Boundary terms in a cluster bound for the extended Hubbard model on a chain with triangles, four-rings and four sites per cell at n = 11/8

Spin-½ electrons move on an infinite one-dimensional lattice with sites A, B, C and D in each cell. Each cell's bonds, with the far end's cell offset in brackets, are of five types:
  α: A–B, A–C
  β: A–D
  γ: B–C
  δ: A–B(1), C–A(1)
  ζ: B–C(1)
Coordination numbers are 5 for A, 4 for B and C, and 1 for D.

  H = Σ_bonds [−t T_ij + V n_i n_j] + Σ_sites U d_i,

with T_ij = Σ_σ (c†_iσ c_jσ + h.c.), n_i = n_i↑ + n_i↓ and d_i = n_i↑ n_i↓. Here t = 1, V = 1.5 and U = 12. There are n = 11/8 electrons per site, or 11/2 per cell, and e is the ground-state energy per site.

Take the clusters I = A0 B0 B1 C1 and II = A0 B0 C0 D0, with sites numbered 1 to 4 in that order. Sites are named by position, so B1 is site B of cell 1. Which equalities between the means of equivalent operators raise their lower bound on e most, starting from equal weights?

Bounds are rounded outwards (lower ones down, upper ones up), and a tiny safety margin can shift even round values. Gaps and percentages come from the printed numbers.

Averaging a ground state over the lattice's symmetries keeps its energy and gives equivalent terms equal means. The equivalent sites are B ~ C. So if a cluster operator h has the same total coefficient, for each type of term, as one cell of H − μ Σ n_i, then 4e − 5.5μ = ⟨h⟩, which is at least the lowest level λ of h over all sectors of particle number and Sᶻ. Each bound has its own best μ, and a cluster's means refer to a mixture of the lowest states of h with the right density. Cluster I has the bonds α 12, γ 34, δ 13, ζ 24. Cluster II has the bonds α 12 13, β 14, γ 23. Equal weights on all their symmetric copies give
  h on I = −(T_12 + T_24) − (2/3) T_34 − 2 T_13 + 8 d_1 + 6(d_2 + d_3 + d_4) + 1.5(n_1 n_2 + n_2 n_4) + n_3 n_4 + 3 n_1 n_3 − μ[(2/3) n_1 + 0.5(n_2 + n_3 + n_4)],
  h on II = −0.5(T_12 + T_13) − T_14 − (1/3) T_23 + 4 d_1 + 3(d_2 + d_3) + 12 d_4 + 0.75(n_1 n_2 + n_1 n_3) + 1.5 n_1 n_4 + 0.5 n_2 n_3 − μ[(1/3) n_1 + 0.25(n_2 + n_3) + n_4],
and, adding the two λ, e ≥ 6.8881 at μ ≈ 17.51. The largest sector has 36 states. Some of the means that should agree are (uncertified)
  d_1 in I 0.278, d_1 in II 0.025;
  d_2 in I 0.277, d_3 in I 0.117, d_4 in I 0.640, d_2 in II 0.379;
  T_12 in I 0.378, T_12 in II 1.041;
  n_1 n_2 in I 1.446, n_1 n_2 in II 0.608;
  T_34 in I 0.298, T_23 in II 0.314;
  n_3 n_4 in I 1.421, n_2 n_3 in II 1.847;
  n_1 in I 1.201, n_1 in II 0.538;
  n_2 in I 1.255, n_3 in I 0.910, n_4 in I 1.635, n_2 in II 1.371.

Upper bounds come from trial states. Uncorrelated sites, filled at random so as to minimize just the on-site terms, have energy 4845/512. A Hartree–Fock state in a doubled cell (local spins up to 0.45, a net spin of 0.06 per site, densities that differ by up to 0.33 on equivalent sites) gives e ≤ 7.8431. Matrix-product states of bond dimension 16, 40 and 100 give e ≤ 7.7726, 7.7423 and 7.7291. A gap is the distance from a lower bound to 7.7291, relative to the energy 4845/512 − 7.7291 ≈ 1.7338 gained over the uncorrelated sites.

If operators F and G are equivalent in the lattice, a multiple of F − G may be added to h, and the best one forces ⟨F⟩ = ⟨G⟩. Below, operators are averaged over the permutations generated by (2 3) in II. We write S_i for the spin at i, X_ij = Σ_σ (c†_iσ c_jσ + h.c.) n_i,−σ and Y_ij = Σ_σ (c†_iσ c_jσ + h.c.)(n_i,−σ − n_j,−σ)². For the five types of operator whose means disagree most, among simple ones on up to three orbitals, imposing just the most violated relation gives
  n_1 n_2 in I − n_1 n_2 in II, with mean 0.838: e ≥ 6.9833;
  n_4 in I − n_3 in I, with mean 0.725: e ≥ 6.9805;
  Y_12 in II − Y_12 in I, with mean 0.708: e ≥ 6.9732;
  X_21 in II − X_21 in I, with mean 0.668: e ≥ 6.9716;
  T_12 in II − T_12 in I, with mean 0.663: e ≥ 6.9532.
Each step below makes such trials and keeps the best, reoptimizing all coefficients. An arrow is a translation, and ~ another symmetry.
step | F | G | their sites | ⟨F⟩, ⟨G⟩ before | both after | lower bound | its rise as a share of the starting gap
1 | n_1 n_2 in I | n_1 n_2 in II | A0 B0 → A0 B0 | 1.446, 0.608 | 1.143 | 6.9833 | 11%
2 | X_21 in II | X_21 in I | B0 A0 → B0 A0 | 1.059, 0.162 | 0.300 | 7.0223 | 4.6%
3 | n_4 in I | n_3 in I | C1 ~ B1 | 1.499, 0.961 | 1.180 | 7.0821 | 7.1%
4 | n_2 in II | n_3 in I | B0 → B1 | 1.444, 1.180 | 1.286 | 7.1007 | 2.2%
5 | d_1 in I | d_1 in II | A0 → A0 | 0.162, 0.066 | 0.119 | 7.1209 | 2.4%
6 | X_23 in II | X_43 in I | B0 C0 ~ C1 B1 | 0.575, 0.005 | 0.059 | 7.1429 | 2.6%
7 | S_1·S_2 in I | S_1·S_2 in II | A0 B0 → A0 B0 | −0.046, −0.331 | −0.073 | 7.1680 | 3.0%
8 | n_1 d_2 in I | n_1 d_2 in II | A0 B0 → A0 B0 | 0.318, 0.224 | 0.250 | 7.1834 | 1.8%
9 | n_4 d_3 in I | n_3 d_4 in I | C1 B1 ~ B1 C1 | 0.401, 0.336 | 0.374 | 7.1983 | 1.8%
10 | Y_12 in II | Y_12 in I | A0 B0 → A0 B0 | 0.569, 0.424 | 0.442 | 7.2054 | 0.8%
11 | d_3 in I | d_2 in II | B1 → B0 | 0.357, 0.334 | 0.343 | 7.2109 | 0.7%
12 | X_34 in I | X_23 in II | B1 C1 → B0 C0 | 0.173, 0.103 | 0.122 | 7.2150 | 0.5%

Steps 2, 6, 7, 8, 9, 10 and 12 bring in operators that h did not contain. Rounded to three decimals, the final certificate, at μ = 17.174, adds to h
  −0.328(n_1 n_2 in I − n_1 n_2 in II) + 0.402(X_21 in II − X_21 in I) + 1.627(n_4 in I − n_3 in I) + 2.278(n_2 in II − n_3 in I) + 2.2(d_1 in I − d_1 in II) + 0.814(X_23 in II − X_43 in I) + 0.507(S_1·S_2 in I − S_1·S_2 in II) + 0.955(n_1 d_2 in I − n_1 d_2 in II) + 1.697(n_4 d_3 in I − n_3 d_4 in I) + 0.382(Y_12 in II − Y_12 in I) + 1.61(d_3 in I − d_2 in II) + 0.452(X_34 in I − X_23 in II).
With 0, 1, 2, … electrons the lowest levels are about 0.00, −14.16, −24.20, −31.67, −36.099, −36.100, −35.20, −29.98, −20.57 on I; 0.00, −17.26, −23.49, −26.93, −29.20, −29.497, −29.498, −28.98, −26.82 on II. The proved minima give e ≥ [−36.0998 − 29.4980 + 17.174 × 5.5]/4 = 7.2148. A separate certificate, not shown, has less rounded coefficients, and its own minima over all particle numbers give 7.2150.

Optimizing the weights of H's terms imposes 12 relations and gives 7.1999. Whole families, with P_ij = c†_i↑ c†_i↓ c_j↓ c_j↑ + h.c., add to that:
family | more relations | lower bound | share of that gap closed
+ X_ij | 5 | 7.2190 | 3.6%
+ n_i d_j | 5 | 7.2099 | 1.9%
+ d_i d_j | 2 | 7.2050 | 1.0%
+ Y_ij | 2 | 7.2049 | 0.9%
+ S_i·S_j | 2 | 7.2036 | 0.7%
+ the families on up to two orbitals together | 18 | 7.2261 | 5.0%
The single families' largest mismatches at the optimized weights are X_12 in I 0.345 against X_12 in II 0.174; n_2 d_1 in II 0.122 against n_2 d_1 in I 0.105; d_2 d_3 in II 0.082 against d_3 d_4 in I 0.069; Y_12 in II 0.577 against Y_12 in I 0.450; S_1·S_2 in I −0.068 against S_1·S_2 in II −0.186.
The family P_ij, with two relations, gains next to nothing alone and has no row. The last row took 0.4 s from a warm start, and the twelve chosen relations reach 97% of its gain over their starting point.

The gap 0.5030 of the best bound splits among the terms of H by the difference of their uncertified means:
term | coefficient per site | mean in the bound | in the best trial state | part of the gap
d_i on A | 3 | 0.10976 | 0.06900 | −0.1223
d_i on B and C | 6 | 0.34620 | 0.27693 | −0.4156
d_i on D | 3 | 0.91520 | 0.97505 | 0.1796
T_ij on α bonds | −0.5 | 0.71534 | 0.42082 | 0.1473
n_i n_j on α bonds | 0.75 | 1.16312 | 1.24050 | 0.0580
T_ij on β bonds | −0.25 | 0.58367 | 0.29764 | 0.0715
n_i n_j on β bonds | 0.375 | 1.75821 | 1.96652 | 0.0781
T_ij on γ bonds | −0.25 | 0.13173 | 0.60776 | −0.1190
n_i n_j on γ bonds | 0.375 | 1.65854 | 1.52716 | −0.0493
T_ij on δ bonds | −0.5 | 1.36745 | 0.48417 | 0.4416
n_i n_j on δ bonds | 0.75 | 1.08778 | 1.23561 | 0.1109
T_ij on ζ bonds | −0.25 | 1.07419 | 0.51914 | 0.1388
n_i n_j on ζ bonds | 0.375 | 1.58225 | 1.53795 | −0.0166

Result: 7.2261 ≤ e ≤ 7.7291, a gap of 29%. The lower bound comes from adding the families on up to two orbitals together, by a separate certificate that is not shown. The best mean-field energy found, 7.8431, is too high by 0.1140 to 0.6170.